Casimir bounds for spins 1 and 2 on a 13-site fragment of the face-centred cubic lattice

Sites 1, 2, 7, 9, 10 have spin s = 1; sites 3, 4, 5, 6, 8, 11, 12, 13 have spin s = 2. H = Σ J Sᵢ·Sⱼ over 20 bonds:
J = 3 on 1–7, 1–9, 2–7, 2–10, 7–9, 7–10
J = 1 on 1–3, 2–4, 3–5, 3–8, 3–9, 4–6, 4–10, 4–11, 5–8, 6–11, 7–12, 7–13, 9–12, 10–13
Bound E₀, the lowest of its 9.5×10⁷ energies, by splitting H into solvable pieces.

Bounds are rounded outwards (lower ones down, upper ones up). Gaps, the slack and its shares come from the printed numbers.

If H is a sum of pieces, E₀ is at least the sum of their lowest eigenvalues. S(A) sums the spins on the sites A, so S(A)² = Σ s(s+1) + 2Σ Sᵢ·Sⱼ. Two such spins of sizes a and b, coupled to c (written a ⊗ b → c), have S(A)·S(B) = [c(c+1) − a(a+1) − b(b+1)]/2. Images are under the 8 symmetries generated by (6 11) and (1 2)(3 4)(5 6)(8 11)(9 10)(12 13).

Minimizing each bond, E₀ ≥ −8×1×(2 + 1) − 6×3×1×(1 + 1) − 6×2×(2 + 1) = −96. That would need S₇·S(1,2,9,10,12,13) = −4×2 − 2×3 = −14, below its minimum −9.

A star is a site with some of its neighbours. A linear program shares the couplings among stars:
  S₇·S(1,2,9,10,12,13) ≥ −1×(8 + 1) = −9
  0.5 S₇·S(1,2,9,10) ≥ −0.5×1×(4 + 1) = −2.5
  S₁·S(3,7,9) ≥ −1×(4 + 1) = −5; likewise S₂·S(4,7,10)
  0.5 S₃·S(5,8,9) ≥ −0.5×2×(5 + 1) = −6; likewise S₄·S(6,10,11)
  0.5 S₉·S(1,3,7) ≥ −0.5×1×(4 + 1) = −2.5; likewise S₁₀·S(2,4,7)
  S₉·S(1,7,12) ≥ −1×(4 + 1) = −5; likewise S₁₀·S(2,7,13)
  0.5 S₁·S(7,9) ≥ −0.5×1×(2 + 1) = −1.5; likewise S₂·S(7,10)
  0.5 S₅·S(3,8) ≥ −0.5×2×(4 + 1) = −5; likewise S₆·S(4,11), S₈·S(3,5) and S₁₁·S(4,6)
Pairs in several pieces get their full J: 2×1 + 2×0.5 = 3 on 1–7, 1–9, 7–9; 2×0.5 = 1 on 3–5, 3–9, 5–8 (and pairs equivalent by symmetry). So E₀ ≥ −9 − 2.5 − 2×5 − 2×6 − 2×2.5 − 2×5 − 2×1.5 − 4×5 = −71.5. No weights do better: ⟨Sᵢ·Sⱼ⟩ = −2 on 1–3, 2–4, 3–9, 4–10, 7–12, 7–13, 9–12, 10–13; −1.25 on 1–7, 2–7, 7–9, 7–10; −1.75 on 1–9, 2–10; −5 on 3–5, 3–8, 4–6, 4–11, 5–8, 6–11 obeys all such inequalities at this energy. But it makes S(3,5,8)² = 18 + 2×(−3×5) = −12, below its minimum 0.

Adding triangles:
  0.5 S(1,3,9)² ≥ 0; likewise S(2,4,10)²
  S(1,7,9)² ≥ 0; likewise S(2,7,10)²
  0.5 S(3,5,8)² ≥ 0; likewise S(4,6,11)²
  S₇·S(1,2) ≥ −1×(2 + 1) = −3
  0.5 S(7,9,12)² ≥ 0; likewise S(7,10,13)²
Pairs in several pieces get their full J: 2 + 1 = 3 on 1–7, 1–9, 7–9 (and pairs equivalent by symmetry). Subtract the squares' s(s+1) terms, 10×2 + 5×6 = 50. So E₀ ≥ −3 − 50 = −53. Bicliques such as S(1,9)·S(3,7) gain nothing.

S(A)², S(B)² and S(A)·S(B) commute, so mixed pieces are solvable too, bonded or not:
  −0.16 S(1,9)·S(3,5,8) + 0.18 S(3,5,8)² is least at 2 ⊗ 0 → 2: −0.16×0 + 0.18×0 = 0 [2 images]
  0.32 S₃·S(1,5,8,9) + 0.08 S(1,5,8,9)² is least at 2 ⊗ 4 → 2: 0.32×(−10) + 0.08×20 = −1.6 [2 images]
  0.84 S(1,9)·S(3,7) + 0.84 S(1,9)² is least at 2 ⊗ 3 → 1: 0.84×(−8) + 0.84×6 = −1.68 [2 images]
  S(1,12)·S(7,9) + S(7,9)² is least at 3 ⊗ 2 → 1: (−8) + 6 = −2 [2 images]
  0.32 S₃·S(5,8) + 0.24 S(5,8)² is least at 2 ⊗ 2 → 0: 0.32×(−6) + 0.24×6 = −0.48 [2 images]
  0.84 S₇·S(1,2) ≥ −0.84×1×(2 + 1) = −2.52
  0.16 S₉·S(1,7) + 0.16 S(1,7)² is least at 1 ⊗ 1 → 0: 0.16×(−2) + 0.16×2 = 0 [2 images]
Pairs in several pieces get their full J: 0.84 + 0.32 − 0.16 = 1 on 1–3, 3–9; 0.16 − 0.16 = 0 on 1–5, 5–9; 1 + 2×0.84 + 0.32 = 3 on 1–7; 1.68 + 1 + 2×0.16 = 3 on 1–9; 0.36 + 2×0.32 = 1 on 3–5; 0.48 + 0.36 + 0.16 = 1 on 5–8; 2 + 0.84 + 0.16 = 3 on 7–9 (and pairs equivalent by symmetry). Subtract the squares' s(s+1) terms, 8.32×2 + 2.36×6 = 30.8. So E₀ ≥ −2×1.6 − 2×1.68 − 2×2 − 2×0.48 − 2.52 − 30.8 = −44.84.

Any state's mean energy bounds E₀ from above. A collinear state with 3, 4, 7 down frustrates 1–9, 2–10, 5–8, 6–11, 9–12, 10–13 and gives −4×4 − 4×3 − 6×2 + 2×2 + 2×3 + 2×4 = −22. In a coupled state Sᵢ acts as gᵢS(A) (projection theorem), with g = 1 at first. Joining A to B adds the energy K times the product S(A)·S(B), where K = Σ J gᵢgⱼ over the bonds between them:
  Align S(1,12) to 3: g = 1/3 for s = 1 and 2/3 for s = 2.
  Align S(2,13) to 3: g = 1/3 for s = 1 and 2/3 for s = 2.
  S₃ with S₅, 2 ⊗ 2 → 2: product (6 − 6 − 6)/2 = −3, K = 1, energy −3; g scales by 1/2 and 1/2.
  S₆ with S₁₁, 2 ⊗ 2 → 2: product (6 − 6 − 6)/2 = −3, K = 1, energy −3; g scales by 1/2 and 1/2.
  S(3,5) with S₈, 2 ⊗ 2 → 0: product (0 − 6 − 6)/2 = −6, K = 2×1×(1/2) = 1, energy −6.
  S₄ with S(6,11), 2 ⊗ 2 → 0: product (0 − 6 − 6)/2 = −6, K = 2×1×(1/2) = 1, energy −6.
  S(2,13) with S₁₀, 3 ⊗ 1 → 2: product (6 − 12 − 2)/2 = −4, K = 3×(1/3) + 1×(2/3) = 5/3, energy −20/3; g scales by (12 − 4)/6 = 4/3 and −1/3.
  S(1,12) with S₉, 3 ⊗ 1 → 2: product (6 − 12 − 2)/2 = −4, K = 3×(1/3) + 1×(2/3) = 5/3, energy −20/3; g scales by (12 − 4)/6 = 4/3 and −1/3.
  S(1,9,12) with S(2,10,13), 2 ⊗ 2 → 4: product (20 − 6 − 6)/2 = 4, K = 0, energy 0; g scales by 1/2 and 1/2.
  S(1,2,9,10,12,13) with S₇, 4 ⊗ 1 → 3: product (12 − 20 − 2)/2 = −5, K = 2×3×(2/9) + 2×3×(−1/6) + 2×1×(4/9) = 11/9, energy −55/9.
So E₀ ≤ −2×3 − 2×6 − 2×20/3 − 55/9 = −337/9, with S = 3 carried by S(1,2,7,9,10,12,13).

method | certified E₀ | relative gap to −40.028
20 bonds | ≥ −96.000 | 140%
+ 115 stars | ≥ −71.500 | 79%
+ 8 triangles | ≥ −53.000 | 32%
+ 4 bicliques | ≥ −53.000 | 32%
13 pieces as above | ≥ −44.840 | 12%
best mixed pieces found on pairs, ≤ 6 connected sites, stars or bicliques (0.5 s) | ≥ −44.834 | 12%
SDP, ⟨O†O⟩ ≥ 0 for O linear in the spins (31 moments, <0.1 s) | ≥ −51.475 | 29%
SDP, O quadratic (934 moments, 0.9 s) | ≥ −41.202 | 2.9%
collinear | ≤ −22.000 | 45%
coupled | ≤ −37.444 | 6.5%
matrix-product state (80 multiplets kept, S = 3, 3 s) | ≤ −40.028 | 0

Uncertified ⟨Sᵢ·Sⱼ⟩, averaged over images, in the matrix-product state (coupled state in brackets): −0.90 (0.00) on 1–3, −1.17 (−1.11) on 1–7, −0.91 (−1.33) on 1–9, −2.83 (−3.00) on 3–5, −1.00 (0.00) on 3–9, −3.00 (−3.00) on 5–8, 0.12 (0.83) on 7–9, −1.31 (−2.22) on 7–12, −2.24 (−2.67) on 9–12. The last split's slack, −40.028 + 44.84 = 4.812, divides among its pieces by how far their means in that state (from unrounded correlations) exceed their minima:
piece | mean | minimum | share with images
0.84 S(1,9)·S(3,7) + 0.84 S(1,9)² | −0.65 | −1.68 | 43%
S(1,12)·S(7,9) + S(7,9)² | −1.41 | −2 | 25%
0.84 S₇·S(1,2) | −1.97 | −2.52 | 11%
−0.16 S(1,9)·S(3,5,8) + 0.18 S(3,5,8)² | 0.17 | 0 | 7%
0.16 S₉·S(1,7) + 0.16 S(1,7)² | 0.14 | 0 | 6%
0.32 S₃·S(5,8) + 0.24 S(5,8)² | −0.37 | −0.48 | 5%
0.32 S₃·S(1,5,8,9) + 0.08 S(1,5,8,9)² | −1.505 | −1.6 | 4%
Rounding makes the shares total 101%.